Two spin-½ fermions in a triple well, in one dimension

Two spin-½ fermions (ħ = m = 1) move in the continuum on the whole line, in the potential v(x) = −2.5/cosh²(x + 2) − 2/cosh²(x) − 2.5/cosh²(x − 2). They have the Gaussian repulsion w(r) = exp(−r²). E is the lowest singlet, and E′ the lowest triplet.

Bounds, including those on v and orbital energies, are rounded outwards (lower ones down, upper ones up). Tabulated gaps come from the printed numbers.

Cutting the line at ±7 with Neumann conditions can only lower E, and v ≥ −0.001 outside. With one or two particles out there, their repulsion dropped and the rest bounded as below, the energy is at least −2.101 − 0.001 = −2.102 or −2 × 0.001 = −0.002. So a lower bound for |x| < 7 holds on the whole line, up to −2.102.

Inside the cuts, orbitals 1 to 4 have energies of at least −2.101, −1.872, −1.347, −0.556. Dropping w gives E ≥ −2 × 2.101 = −4.202.

A preliminary trial state gives E ≤ −4. Bazley's inequality w ≥ P[P(w + c)⁻¹P]⁻¹P − c holds for any projection P and shift c > 0. If P keeps the orbital products with energy under the cutoff −4 + c, all others stay at or above −4, and a finite matrix gives the bound. For the orbitals (1,1) alone, ⟨w⟩ ≈ 0.320 would become 1/18.61 − 0.02 ≈ 0.034 at c = 0.02. The cutoff −3.98 keeps one singlet and gives −4.167. The final trial state's main configurations in the first eight orbitals have these uncertified weights.
orbitals | energy | in that matrix's lowest state | in the final trial state
(1,1) | −2 × 2.101 = −4.202 | 1.0000 | 0.8328
(2,2) | −2 × 1.872 = −3.744 | left out | 0.1384
(1,3) | −2.101 − 1.347 = −3.448 | left out | 0.0228
(3,3) | −2 × 1.347 = −2.694 | left out | 0.0042
(2,4) | −1.872 − 0.556 = −2.428 | left out | 0.0012
(4,4) | −2 × 0.556 = −1.112 | left out | 0.0002
all others | – | under 0.0005 | 0.0004

Rayleigh–Ritz with walls at ±7 gives upper bounds, and gaps are relative to w's effect, 0.194.
c | cutoff | Neumann states | lower | upper | gap | time
0.02 | −3.98 | 1 | −4.17 | −3.88 | 149% | 40 ms
0.7 | −3.3 | 4 | −4.019 | −3.997 | 11% | 40 ms
2 | −2 | 10 | −4.0089 | −4.0063 | 1.3% | 40 ms
5 | 1 | 55 | −4.00797 | −4.00785 | 0.062% | 50 ms
10 | 6 | 139 | −4.0079484 | −4.0079456 | 0.0014% | 70 ms
So −4.0079484 ≤ E ≤ −4.0079456. Even without w, the enclosures of the orbital energies would leave a gap of 1.1×10⁻⁶. Removing one particle leaves one particle in [−2.10036, −2.10035], costing 1.9075856 to 1.9075984.

The same method encloses the other state.
state | bound without w (inside the cuts) | main orbitals and weight | lower | upper | minus E
lowest triplet | −3.973 | (1,2), over 99% | −3.939762 | −3.939749 | [0.0681836, 0.0681994]

Other repulsions give:
w | E | E′ − E
0.1 exp(−r²) | [−4.17022, −4.17021] | [0.20214, 0.20216]
0.25 exp(−r²) | [−4.13011, −4.13010] | [0.16740, 0.16742]
0.5 exp(−r²) | [−4.07686, −4.07685] | [0.12247, 0.12249]
1.5 exp(−r²) | [−3.96803, −3.96801] | [0.04068, 0.04071]